One electron on the bare nuclei of C₂H₅O₂P (SMILES O=C(O)CP)

The 10 nuclei of C₂H₅O₂P are fixed by this idealized Z-matrix, in bohr and degrees:
O1
C2 O1 2.3
O3 C2 2.55 O1 120
C4 C2 2.85 O1 128 O3 180
P5 C4 3.5 C2 118 O1 0
H6 O3 1.85 C2 104 O1 0
H7 C4 2.05 C2 108 O1 120
H8 C4 2.05 C2 108 O1 −120
H9 P5 2.7 C4 97 C2 50
H10 P5 2.7 C4 97 C2 −50
One nonrelativistic electron in ℝ³ has H = −½Δ − Σ Zᵢ/rᵢ in atomic units. We enclose the deepest levels of this ion, C₂H₅O₂P⁴⁷⁺.

Bounds are rounded outwards (lower ones down, upper ones up). Percentages come from the printed numbers.

Near a nucleus Z, the other 9 attract by Φ + U₁ + U₂ + …, where the multipole Uₗ has the angular mean square (Mₗrˡ)²/(2l+1), so M₁ is the field. Its 1s level should be near e = −Z²/2 − Φ. Distances are shown rounded, but all sums use them unrounded.
O1: Φ = 6/2.3 + 8/4.20 + 6/4.64 + 15/6.05 + 1/4.15 + 2×1/5.88 + 2×1/5.52 ≈ 9.231, so e ≈ −41.231. The fields, 1.1 from C2, 0.45 from O3, 0.41 from P5, 0.28 from C4 and 5 more, combine to M₁ = 2.06; M₂ = 0.590 and M₃ = 0.222.
O3: Φ = 8/4.20 + 6/2.55 + 6/4.48 + 15/7.71 + 1/1.85 + 2×1/4.95 + 2×1/7.99 ≈ 8.737, so e ≈ −40.737. The fields, 0.92 from C2, 0.45 from O1, 0.30 from C4, 0.29 from H6 and 5 more, combine to M₁ = 1.81; M₂ = 0.472 and M₃ = 0.196.
P5: Φ = 8/6.05 + 6/5.45 + 8/7.71 + 6/3.5 + 1/8.95 + 2×1/4.52 + 2×1/2.7 ≈ 6.471, so e ≈ −118.971. The fields, 0.49 from C4, 0.22 from O1, 0.20 from C2, 0.14 from H9 and 5 more, combine to M₁ = 1.10; M₂ = 0.160 and M₃ = 0.057.

Cutting space into disjoint balls and their exterior, with Neumann conditions, lowers every level. For a nucleus alone in a ball of radius d, the slopes of hydrogen's regular s and p solutions at Zd give floors, in units of Z²: P (d = 1) has its first two levels above −0.501×225 and −0.126×225; O (d = 0.7) has its first two levels above −0.503×64 and −0.181×64; C (d = 0.7) has no level under −0.522×36; H (d = 0.5) has no level under −3.056. In P5's ball the others attract by at most Σ Z/(distance − 1) ≈ 8/5.05 + 6/4.45 + 8/6.71 + 6/2.5 + 1/7.95 + 2×1/3.52 + 2×1/1.7, which rounds up to 8.4. The exterior's potential is harmonic, so it is lowest on some ball's surface. For each ball, here are that attraction, the floors under its first two levels, and the floor under the potential on its surface.
ball | others | first | second | surface
O1 | 11.5 | −43.7 | −23.1 | −23.0
C2 | 16.7 | −35.5 | – | −25.3
O3 | 10.9 | −43.1 | −22.5 | −22.4
C4 | 14.5 | −33.3 | – | −23.1
P5 | 8.4 | −121.2 | −36.8 | −23.4
H6 (the worst H) | 13.6 | −16.7 | – | −15.6
So at most 3 levels lie under ρ = −36.8, set by P5's second level, and the ground energy is at least −121.2, against −1152 for the united atom. The balls tried give no ρ a full hartree above the 1s levels of C, so those aren't enclosed.

With that count, Temple's lower bound lies about σ²/(−36.8 − e) under the energy of a trial function with variance σ². A plain 1s has σ² ≈ M₁²/Z² + 9M₂²/2Z⁴ + 45M₃²/Z⁶. The factor 1 + Σ Uₗ(1/(lZ²) + r/((l+1)Z)), over l ≤ L, cancels those multipoles and gains about 9M₁²/4Z⁴ + 15M₂²/2Z⁶ + 525M₃²/8Z⁸.
O1: σ² ≈ 2.06²/64 + 0.590²/910 + 0.222²/5825 ≈ 0.067, and with every remainder bounded it is at most 0.067, costing 0.067/4.43 = 0.015. Polarizing gains 0.0023 + 1.0×10⁻⁵ + 1.9×10⁻⁷, and leaves σ² ≤ 0.00060, 5.7×10⁻⁵, 4.4×10⁻⁵ for L = 1, 2, 3.
O3: σ² ≈ 1.81²/64 + 0.472²/910 + 0.196²/5825 ≈ 0.051, and with every remainder bounded it is at most 0.052, costing 0.052/3.94 = 0.013. Polarizing gains 0.0018 + 6.4×10⁻⁶ + 1.5×10⁻⁷, and leaves σ² ≤ 0.00037, 3.6×10⁻⁵, 2.7×10⁻⁵ for L = 1, 2, 3.
P5: σ² ≈ 1.10²/225 + 0.160²/11250 + 0.057²/253125 ≈ 0.0054, and with every remainder bounded it is at most 0.0055, costing 0.0055/82.2 = 6.7×10⁻⁵. Polarizing gains 5.4×10⁻⁵ + 1.7×10⁻⁸ + 8.3×10⁻¹¹, and leaves σ² ≤ 2.6×10⁻⁶, 3.5×10⁻⁸, 2.2×10⁻⁸ for L = 1, 2, 3.

Lehmann's method treats the 3 functions together: if (H−λ)(H−ρ) is negative on the span of m of them, m levels lie between λ and ρ. Terms between sites are bounded by Cauchy–Schwarz. This and Ritz's upper bounds take 0.3 s of interval arithmetic. The table has each level's enclosure without polarization, its widths before rounding as L grows, and the best enclosure.
level | near | L=0 | widths at L=1, 2, 3 | best | width/Φ
1 | P5 | [−118.970897, −118.970830] | 3×10⁻⁸, 4×10⁻¹⁰, 2×10⁻¹⁰ | [−118.970884454, −118.970884452] | 3×10⁻⁸%
2 | O1 | [−41.246, −41.230] | 0.0001, 1×10⁻⁵, 9×10⁻⁶ | [−41.233280, −41.233270] | 0.0001%
3 | O3 | [−40.750, −40.736] | 9×10⁻⁵, 8×10⁻⁶, 6×10⁻⁶ | [−40.738570, −40.738563] | 8×10⁻⁵%

The O levels spread over at least 0.494, from O1 up to O3. To more digits O1's e is in [−41.2309266, −41.2309265], so level 2 lies between 0.00234 and 0.00236 below it. The balls' −121.2 was 1.9% too low.